10 repelling beads joined by 13 springs

Classical beads a to j move in a plane. Each of the springs ab, bc, bg, cd, ce, ci, de, df, ef, fg, fh, hi, hj has the energy r²/2, and each of the 45 pairs of beads adds 1/r³, r being their distance. Springs can cross. Enclose the lowest energy E₀.

Bounds are rounded outwards (lower ones down, upper ones up), the best c down, and energies in other dimensions up. Unless stated otherwise, gaps come from the printed bounds.

For any w > 0, 1/r³ ≥ m(w) − wr²/2 with m = (5/2)(w/3)^(3/5), and equality at w = 3/r⁵. Giving each pair a weight w leaves Σ m(w) plus a quadratic form in the positions, with the matrix Ω = L − L(w), where L is the springs' graph Laplacian and L(w) that of the weights. So Ω ⪰ 0 proves E₀ ≥ Σ m(w).

Equal weights. The degrees are 1, 3, 4, 3, 3, 4, 2, 3, 2, 1, and det(λ − L) = λ(λ − 4)(λ⁴ − 10λ³ + 31λ² − 34λ + 10)(λ⁴ − 12λ³ + 47λ² − 68λ + 30). Its lowest nonzero root, 0.4592, must cover the eigenvalue 10w of L(w), so w = 0.04592 and E₀ ≥ 9.16.

Paths. There are 13, 19, 10, 2, 1 pairs at graph distances D = 1, 2, 3, 4, 5. Try w = c/D⁵. By Cauchy–Schwarz a pair's r² is at most D times the sum of r² along a shortest path, so it loads each spring there by c/D⁴, shared equally among such paths. The loads, divided by c, are
bc fh: 1 + 5/16 + 4/81 + 1/256 + (1/2)/625 = 1.3666
ci fg: 1 + 4/16 + 3/81 + 1/256 + (1/2)/625 = 1.2917
bg hi: 1 + 3/16 + 2/81 + 1/256 + (1/2)/625 = 1.2169
ab hj: 1 + 2/16 + 4/81 + 1/256 + 1/625 = 1.1799
cd ce df ef: 1 + (5/2)/16 + 1/81 = 1.1686
de: 1
Loads up to 1 keep Ω ⪰ 0, so c ≈ 0.7317. The unrounded c gives m ≈ 1.0722, 0.1340, 0.0397, 0.0168, 0.0086 and E₀ ≥ 16.92. Testing Ω directly allows c = 0.8241, for 18.17.

Free weights. E is convex in the Gram matrix of the beads, so its minimum in 9 dimensions is easy to find, and its unrounded distances give the best w, here rounded down.
pairs | D | r | w | m | r in 2D
ab hj | 1 | 1.300 | 0.807 | 1.1371 | 1.29
bc fh | 1 | 1.402 | 0.554 | 0.9073 | 1.62
bg hi | 1 | 1.347 | 0.677 | 1.0233 | 1.57
cd ce df ef | 1 | 1.327 | 0.728 | 1.0689 | 1.22–1.23
ci fg | 1 | 1.376 | 0.607 | 0.9585 | 1.59
de | 1 | 1.216 | 1.13 | 1.3916 | 1.05
ac fj | 2 | 2.525 | 0.0292 | 0.1552 | 2.67
ag ij | 2 | 2.399 | 0.0377 | 0.1809 | 2.57
bd be dh eh | 2 | 2.186 | 0.0601 | 0.2393 | 1.32–2.26
bf ch | 2 | 2.133 | 0.0678 | 0.2573 | 2.47
bi gh | 2 | 2.337 | 0.043 | 0.1958 | 3.14
cf | 2 | 1.701 | 0.21 | 0.5070 | 2.21
cg fi | 2 | 1.972 | 0.1 | 0.3248 | 2.44
dg di eg ei | 2 | 2.094 | 0.0744 | 0.2720 | 1.29–2.22
ad ae dj ej | 3 | 3.372 | 0.00687 | 0.0651 | 2.61–3.52
af cj | 3 | 3.418 | 0.00643 | 0.0626 | 3.74
ai gj | 3 | 3.406 | 0.00654 | 0.0632 | 4.25
bh | 3 | 2.822 | 0.0167 | 0.1110 | 3.55
gi | 3 | 2.566 | 0.0269 | 0.1477 | 3.47
ah bj | 4 | 4.041 | 0.00278 | 0.0379 | 4.83
aj | 5 | 5.202 | 0.000787 | 0.0178 | 6.12
Ω has the diagonal 0.096, 0.712, 0.97, 0.131, 0.131, 0.97, 0.353, 0.712, 0.353, 0.096, and exact elimination finds only the positive pivots 0.1, 0.323, 0.496, 0.04, 0.002, 0.05, 0.004, 0.02, 0.001. So E₀ ≥ 19.36. Weights of 14 digits (<0.01 s) give 19.37, and with the best of 150 descents in 2D,
19.37 ≤ E₀ ≤ 21.38.

Relative to the upper bound, the gap is 57% with equal weights, 21% with paths, 15% with the best c and 9.4% with free weights. The relaxed optimum spans 4 dimensions (numerically), with Σx² = 18.7, 5.13, 3.56, 0.739 along its principal axes. The trial has Σx² = 28.0, 5.98. Of the gap, from unrounded values, 0.6% is the quadratic form Ω, and the tangents lose 99.4%, led by the rows of dg (25.9%), bd (25.0%) and bg (6.7%). The best energies found in 1D (45.25) and in 3D (19.51) obey the same bound.